Bounds on the spin states of a ligand-bridged pair of spin-1 ions, with an extra electron

The cluster has five orbitals and seven electrons, with model parameters in eV:
- ions A and B: orbitals d₁ and d₂ at ε = −6.4; U = 5, J = 0.8
- ligand L: orbital p at ε = −3; U = 3
Each atom has Σ εᵢnᵢ + U Σ nᵢ↑nᵢ↓, plus Kanamori's (U − 5J/2)nᵢnⱼ − 2J Sᵢ·Sⱼ + J(c†ᵢ↑c†ᵢ↓cⱼ↓cⱼ↑ + h.c.) for each pair of its orbitals. The hopping −t Σσ (c†ᵢσ cⱼσ + h.c.) has t = 1.2 for A(d₁)–L(p) and B(d₁)–L(p).

E(S) is this finite model's lowest energy with total spin S, measured from −21.4 eV, the rounded minimum without hopping. Which spin is lowest, and how much of the Hilbert space does a proof need?

Bounds are rounded outwards (lower ones down, upper ones up, after a tiny safety margin that can shift even round values). Differences and percentages come from the printed numbers.

Write n(s) for an atom with n electrons and spin s. The atomic multiplets used below are
- A and B: 1(1/2) at −6.4; 2(1) at −10.2; 2(0) at −8.6 and −7; 3(1/2) at −8.2; 4(0) at −3.6
- L: 0(0) at 0; 1(1/2) at −3; 2(0) at −3

Sort the states of spin S into classes by the multiplet on each atom, merging classes that differ by a symmetry of the bond pattern. If a state's parts have lengths xₖ, then ⟨H⟩ ≥ Σ fₖxₖ² − 2Σ τₖₗxₖxₗ, where fₖ is class k's atomic energy and τₖₗ, for l < k, is the norm of the hopping between two classes. So this comparison matrix's lowest eigenvalue bounds E(S) from below. H also conserves the parity of the electron count in each of {A(d₁), L(p), B(d₁)}, A(d₂) and B(d₂), so each parity sector can have its own matrix, and E(S) is at least the least of their bounds. Numerically a lowest state lies in (even, odd, even) for S = 1/2 and (odd, odd, odd) for S = 3/2. There the matrix has eight classes for S = 1/2 and two classes for S = 3/2.

class | A L B | f | τ to earlier rows, S = 1/2 | τ to earlier rows, S = 3/2 | x² at the bound, S = 1/2 | true weight
1 | 3(1/2) 2(0) 2(1) | 0 | – | – | 0.538 | 0.622
2 | 3(1/2) 2(0) 2(0) | 1.6 | – | no such state | 0.097 | 0.053
3 | 3(1/2) 1(1/2) 3(1/2) | 2 | 1.20 to 1, 1.47 to 2 | 1.70 to 1 | 0.288 | 0.250
4 | 3(1/2) 2(0) 2(0) | 3.2 | 1.20 to 3 | no such state | 0.022 | 0.019
5 | 4(0) 1(1/2) 2(1) | 4.6 | 1.20 to 1 | no such state | 0.036 | 0.042
6 | 4(0) 1(1/2) 2(0) | 6.2 | 1.20 to 2 | no such state | 0.005 | 0.0008
7 | 4(0) 2(0) 1(1/2) | 8.4 | 1.47 to 5, 0.849 to 6 | no such state | 0.001 | 0.001
8 | 4(0) 0(0) 3(1/2) | 9.6 | 1.70 to 3, 1.47 to 5, 0.849 to 6 | no such state | 0.013 | 0.012

With their entries unrounded, the matrices' lowest eigenvalues are at least −1.190 and −0.970. Next, keep all states below a cut in f. Alone they give an upper bound. Keeping their coupling to the rest, whose own block is replaced by floors from its comparison matrix, gives a lower bound. For S = 1/2 the cuts keep 4, 20 and 26 of 40 states. The last row is a verified diagonalization, and the others took 0.08 s in all.

method | E(1/2) | E(3/2)
classes by charge alone | ≥ −1.662 | ≥ −1.162
classes by multiplet | ≥ −1.522 | ≥ −1.162
classes by multiplet and parity | ≥ −1.190 | ≥ −0.970
cut at 1 eV | [−1.190, 0.001] | [−0.970, 0.001]
cut at 3 eV | [−1.170, −0.846] | [−0.970, −0.969]
cut at 6 eV | [−1.051, −0.926] | [−0.970, −0.969]
all states | [−1.0470, −1.0469] | [−0.9698, −0.9697]

For S = 1/2 the multiplet bound in the sector shown misses the last row's upper end by 0.1431 eV, or 14% of |E(1/2)|, which measures the gain from hopping. Making the true state's couplings between classes all negative changes nothing, so the slack comes from its parts not attaining the norms and floors. The ground state is a doublet, and the quartet is 77.1 to 77.3 meV higher. Given its upper bound, the rows down to classes by multiplet and parity already exclude the other spin shown.

With every hopping scaled, the bound by multiplet and parity and a numerical eigenvector give these brackets.

factor | E(1/2) | E(3/2) | width/|E(1/2)|
0.25 | [−0.0680, −0.0662] | [−0.08628, −0.08627] | 2.7%
0.5 | [−0.281, −0.262] | [−0.31149, −0.31148] | 7.3%
1.5 | [−2.490, −2.198] | [−1.73496, −1.73495] | 13%
2 | [−3.958, −3.537] | [−2.53837, −2.53836] | 12%